Second-order bounds on the spin population of C in triplet MgC

MgC has a bond of 2.09 Å, with z pointing from Mg to C. Ĥ is the Coulomb Hamiltonian of 6 electrons (12 more are frozen) in 8 orbitals: 5σ² 6σ² 2π² of Hartree–Fock (ROHF) in cc-pVTZ, and the 4 virtual combinations closest to the ANO-RCC-MB space. Its rounded integrals define a finite-basis problem, not the continuum one. Energies are in Eh, with totals counted from E(ROHF) = −237.295 Eh. The spin-averaged Fock levels are 5σ −0.699 (83% on C), 6σ −0.261 (66% on Mg), 2π −0.107 (94% on C), 7σ 0.032 (54% on Mg), 3π 0.102 (94% on Mg) and 8σ 0.278 (64% on Mg). Percentages are uncertified weights of orbitals on atoms and, below, of vectors in excitations i → a of the ROHF determinant (only the largest are listed).

ψ is the lowest of 384 ³A₂ states (in C₂v), and A is the spin population of C, n↑ − n↓ on that atom for the largest S_z. Operators are projected on these states. Atomic orbitals are the valence ANO-RCC-MB functions, projected on the active orbitals and Löwdin-orthogonalized. Enclose ⟨A⟩ in ψ with a width quadratic in the error of the trial states φ: configuration interaction truncated by excitation rank. A sharp floor under the second level may be used. Bounds are rounded outwards. Widths are taken from the printed bounds; other table entries, intermediate steps and diagnostics use unrounded values.

As exceptions, shares of the width and ratios quoted in the text come from the printed numbers. The bound s on the sine of φ's angle to ψ is rounded up.

The one-electron matrix of n↑ has the rounded eigenvalues 0 (×4), 1 (×4). Filling the unrounded ones from either end with 4 up spins and 2 down spins gives A₋ = −2 ≤ A ≤ A₊ = 4. The second ³A₂ level (73% 6σ → 7σ), rounded down, is β = 0.005. A verified Cholesky factorization of Ĥ − β plus a rank-one term proves that only ψ lies below it (this step needs the whole matrix, and is not timed below). Let E and a be the means in φ, r = (Ĥ − E)φ, σ = ‖r‖ and f = (A − a)φ. By Temple and Eckart, the sine of φ's angle to ψ is at most s = σ/√(σ² + (β − E)²).

For x ⊥ φ, subtracting [Ĥ, |x⟩⟨φ| − |φ⟩⟨x|] from A leaves ⟨A⟩ unchanged since ψ is an eigenstate (the hypervirial theorem). In φ, the mean becomes a′ = a − 2⟨r, x⟩ and the spread ρ = ‖f − Kx‖, where K is Ĥ − E projected off φ. Splitting ψ along and across φ then puts ⟨A⟩ between a′ ∓ 2sρ + s²(A∓ − a′ ∓ 2σ‖x‖), and solving Kx ≈ f removes the term linear in s.

CISDTQ has E = −0.0822 and σ = 0.007092, so s = 0.007092/√(0.007092² + 0.0872²) ≈ 0.0811. It has a = 2.1020, ‖f‖ = 0.7193 and ⟨r, f⟩ = −5.79×10⁻⁵. On f, K has mean 0.27052 and root mean square 0.37179, so the best multiple is x = (0.27052/0.37179²) f = 1.96 f, with ρ = 0.7193×√(1 − (0.27052/0.37179)²) ≈ 0.493. With x minimizing ρ among m vectors f, Kf, …:
m | ms | ρ | ‖x‖ | a′ | 2sρ | lower | upper
0 | – | 0.719 | 0 | 2.1020 | 0.117 | 1.95 | 2.24
1 | 0.5 | 0.493 | 1.41 | 2.1023 | 0.0800 | 1.99 | 2.20
2 | 1 | 0.333 | 2.96 | 2.1017 | 0.0541 | 2.02 | 2.17
4 | 2 | 0.224 | 4.04 | 2.1022 | 0.0364 | 2.03 | 2.16
8 | 3 | 0.0620 | 5.49 | 2.1018 | 0.0101 | 2.064 | 2.125
16 | 4 | 0.00340 | 5.71 | 2.1018 | 0.000552 | 2.073 | 2.116
32 | 6 | 4.13×10⁻⁷ | 5.71 | 2.1018 | 6.70×10⁻⁸ | 2.074 | 2.115

At m = 16 the bounds are 2.1018 − 0.000552 − 0.00657×(4.102 + 0.081) and 2.1018 + 0.000552 + 0.00657×(1.898 + 0.081). The two terms in ρ are then 2.6% of the width, against 81% at m = 0. The last x is 44% 6σ → 7σ, 23% 2π → 3π and 12% 6σ 2π → 7σ 3π, and its largest contributions to a′ − a are −0.00015 (5σ² 6σ² → 7σ² 3π²), −7.6×10⁻⁵ (5σ 6σ² 2π² → 7σ² 3π² 8σ) and 4.6×10⁻⁵ (5σ² 6σ² 2π → 7σ² 3π 8σ²).

Diagonalization gives 2.10175, from which these errors are counted. Each row uses the first m within 15% of its best width, and the last column divides its width by 0.213, the distance from ROHF's 1.889 to the uncertified true 2.102 (A₋ or A₊ marks a bound no better than that):
φ | dimension | σ | s | error of a | of the last a′ | width at m = 0 | m used | lower | upper | relative width
ROHF | 1 | 0.194 | 1.00 | −0.21 | −7.2 | 6.0 | 0 | A₋ | A₊ | 28
CIS | 15 | 0.185 | 0.996 | 0.035 | −0.029 | 6.0 | 0 | A₋ | A₊ | 28
CISD | 85 | 0.0708 | 0.652 | 0.0063 | 0.0033 | 4.5 | 4 | −0.2 | 3.5 | 17
CISDT | 227 | 0.0422 | 0.442 | 0.011 | 0.0015 | 2.6 | 8 | 1.1 | 2.7 | 7.5
CISDTQ | 349 | 0.00709 | 0.0811 | 0.00029 | 3.3×10⁻⁵ | 0.29 | 16 | 2.073 | 2.116 | 0.20
CISDTQ5 | 383 | 0.000945 | 0.0109 | 1.3×10⁻⁵ | 2.9×10⁻⁷ | 0.033 | 32 | 2.10126 | 2.10198 | 0.0034

For ROHF and CIS the commutator gains less than 15%. From CIS to CISDTQ5, s falls 91-fold, the plain width 180-fold and the corrected one 8300-fold. The ROHF value, 1.889403, is first excluded by CISDTQ, and CISDTQ5 proves that correlation in this space raises ⟨A⟩ by 0.21185 to 0.21258. ⟨A⟩ is positive, as CISDT is the first to prove. Of the uncertified shift, 0.213, changes of spin occupation (chiefly 5σ +0.018, 6σ +0.009, 2π −0.149, 7σ +0.074 and 3π +0.038) supply −0.083. The other 0.296 is off-diagonal, A_pq times the spin density matrix, with its largest terms from 6σ–7σ (2×0.393×0.362 ≈ 0.28) and 2π–3π (4×0.229×(−0.0792) ≈ −0.073).

Changing Mg–C from 2.09 Å, with new orbitals, CISDTQ5 gives:
Mg–C | ROHF | range | s | m | ρ | a′ | lower | upper
1.80 Å | 1.82 | [−2, 4] | 0.0084 | 32 | 1.3×10⁻⁷ | 2.10927 | 2.10898 | 2.10941
2.40 Å | 1.94 | [−2, 4] | 0.0086 | 32 | 2.1×10⁻⁶ | 2.08426 | 2.08395 | 2.08441
2.80 Å | 1.98 | [−2, 4] | 0.0040 | 32 | 2.5×10⁻⁶ | 2.045624 | 2.045561 | 2.045654
3.30 Å | 1.99 | [−2, 4] | 0.0012 | 32 | 1.3×10⁻⁶ | 2.0138511 | 2.0138461 | 2.0138536

So ⟨A⟩ falls at each step from 1.80 Å to 3.30 Å.